Temple's inequality by Wick ordering in two dimensions

(a) A particle in two dimensions has H = −∇² + V with V = x⁴ + y⁴/5 − xy²/5 + 4x² + y² (ħ²/2m = 1). E₀ is its lowest energy. Enclose E₀ from the mean and variance of H in a Gaussian.
(b) As in (a), with V = x⁴ + y⁴/4 − xy²/5 + 4x² + y².
(c) As in (a), with V = x⁴ + y⁴ − xy²/5 + 4x² + y².

Bounds are rounded outwards (lower ones down, upper ones up), and energy variances are rounded up. Gaps and percentages come from the rounded numbers as printed.

(a) The ground state is unchanged by every reversal of coordinates that keeps V; let E₁ be the next such level. With V₀ = 4x² + y²,
  V − V₀ = (x² − 1/2)² + (1/5)(y² − x/2)² + 19x²/20 − 1/4
V₀'s first such excited state is the one that grows as x times its Gaussian, at 2 + 1 + 4 = 7, so E₁ ≥ 7 − 1/4 = 27/4 = ρ. If E₁ ≥ ρ, then (H − E₀)(H − ρ) ≥ 0, so a state of mean energy η < ρ and variance σ² gives Temple's bounds η − σ²/(ρ − η) ≤ E₀ ≤ η.

If a Gaussian φ² gives x the variance α, the Wick powers :x²: = x² − α, :x³: = x³ − 3αx and :x⁴: = x⁴ − 6αx² + 3α² are orthogonal, with ⟨(:xⁿ:)²⟩ = n!αⁿ. Mixed powers are their products. In them, the constant term of Hφ/φ is η and the rest gives σ².

Take φ = e^(−5x²/4 − 3y²/4), with variances (1/5, 1/3). Then
  Hφ/φ = x⁴ + y⁴/5 − xy²/5 − 9x²/4 − 5y²/4 + 4
    = :x⁴: + (1/5):y⁴: − (1/5):xy²: − (21/20):x²: − (17/20):y²: − (1/15):x: + 83/25
  σ² = (24/625) + (1/5)²(8/27) + (1/5)²(2/45) + (21/20)²(2/25) + (17/20)²(2/9) + (1/15)²(1/5) ≤ 0.302
with 53% of that from :y²:. So η = 83/25 and E₀ ≥ 83/25 − 0.302/(27/4 − 83/25) = 27714/8575 > 3.2319.

Take φ = e^(−7x²/6 − 7y²/12), with variances (3/14, 3/7). Then
  Hφ/φ = x⁴ + y⁴/5 − xy²/5 − 13x²/9 − 13y²/36 + 7/2
    = :x⁴: + (1/5):y⁴: − (1/5):xy²: − (10/63):x²: + (193/1260):y²: − (3/35):x: + 1609/490
  σ² = (243/4802) + (1/5)²(1944/2401) + (1/5)²(27/343) + (10/63)²(9/98) + (193/1260)²(18/49) + (3/35)²(3/14) ≤ 0.0987
with 51% of that from :x⁴:. So η = 1609/490 and E₀ ≥ 1609/490 − 0.0987/(27/4 − 1609/490) > 3.2551.

So 3.2551 ≤ E₀ ≤ 3.2837, a gap of 0.87% of the zero-point energy. Numerically (uncertified) E₀ ≈ 3.27650. On the same scale the lower bounds 3.2319 and 3.2551 miss it by 1.4% and 0.65%, and the upper bounds 3.3200 and 3.2837 by 1.3% and 0.22%.

(b) With V₀ = 4x² + y²,
  V − V₀ = (x² − 1/2)² + (1/4)(y² − 2x/5)² + 24x²/25 − 1/4
V₀'s first such excited state is the one that grows as x times its Gaussian, at 2 + 1 + 4 = 7, so E₁ ≥ 7 − 1/4 = 27/4 = ρ.

Take φ = e^(−5x²/4 − 3y²/4), with variances (1/5, 1/3). Then
  Hφ/φ = x⁴ + y⁴/4 − xy²/5 − 9x²/4 − 5y²/4 + 4
    = :x⁴: + (1/4):y⁴: − (1/5):xy²: − (21/20):x²: − (3/4):y²: − (1/15):x: + 1001/300
  σ² = (24/625) + (1/4)²(8/27) + (1/5)²(2/45) + (21/20)²(2/25) + (3/4)²(2/9) + (1/15)²(1/5) ≤ 0.273
with 46% of that from :y²:. So η = 1001/300 and E₀ ≥ 1001/300 − 0.273/(27/4 − 1001/300) > 3.256.

Take φ = e^(−9x²/8 − 5y²/8), with variances (2/9, 2/5). Then
  Hφ/φ = x⁴ + y⁴/4 − xy²/5 − 17x²/16 − 9y²/16 + 7/2
    = :x⁴: + (1/4):y⁴: − (1/5):xy²: + (13/48):x²: + (3/80):y²: − (2/25):x: + 8929/2700
  σ² = (128/2187) + (1/4)²(384/625) + (1/5)²(16/225) + (13/48)²(8/81) + (3/80)²(8/25) + (2/25)²(2/9) ≤ 0.109
with 54% of that from :x⁴:. So η = 8929/2700 and E₀ ≥ 8929/2700 − 0.109/(27/4 − 8929/2700) > 3.275.

So 3.275 ≤ E₀ ≤ 3.308, a gap of 1.0% of the zero-point energy. Numerically (uncertified) E₀ ≈ 3.3002. On the same scale the lower bounds 3.256 and 3.275 miss it by 1.3% and 0.76%, and the upper bounds 3.337 and 3.308 by 1.1% and 0.24%.

(c) With V₀ = 25x²/4 + 9y²/4,
  V − V₀ = (x² − 5/4)² + (y² − x/10 − 5/8)² + (6/25)(x − 25/96)² − 3025/1536
V₀'s first such excited state is the one that grows as x times its Gaussian, at 5/2 + 3/2 + 5 = 9, so E₁ ≥ 9 − 3025/1536 > 7 = ρ.

Take φ = e^(−x² − y²), with variances (1/4, 1/4). Then
  Hφ/φ = x⁴ + y⁴ − xy²/5 − 3y² + 4
    = :x⁴: + :y⁴: − (1/5):xy²: + (3/2):x²: − (3/2):y²: − (1/20):x: + 29/8
  σ² = (3/32) + (3/32) + (1/5)²(1/32) + (3/2)²(1/8) + (3/2)²(1/8) + (1/20)²(1/4) ≤ 0.752
with 37% of that from :x²:. So η = 29/8 and E₀ ≥ 29/8 − 0.752/(7 − 29/8) = 91859/27000 > 3.402.

Take φ = e^(−7x²/6 − 5y²/6), with variances (3/14, 3/10). Then
  Hφ/φ = x⁴ + y⁴ − xy²/5 − 13x²/9 − 16y²/9 + 4
    = :x⁴: + :y⁴: − (1/5):xy²: − (10/63):x²: + (1/45):y²: − (3/50):x: + 4367/1225
  σ² = (243/4802) + (243/1250) + (1/5)²(27/700) + (10/63)²(9/98) + (1/45)²(9/50) + (3/50)²(3/14) ≤ 0.25
with 78% of that from :y⁴:. So η = 4367/1225 and E₀ ≥ 4367/1225 − 0.25/(7 − 4367/1225) > 3.492.

So 3.492 ≤ E₀ ≤ 3.565, a gap of 2.1% of the zero-point energy. Numerically (uncertified) E₀ ≈ 3.5509. On the same scale the lower bounds 3.402 and 3.492 miss it by 4.2% and 1.7%, and the upper bounds 3.625 and 3.565 by 2.1% and 0.40%.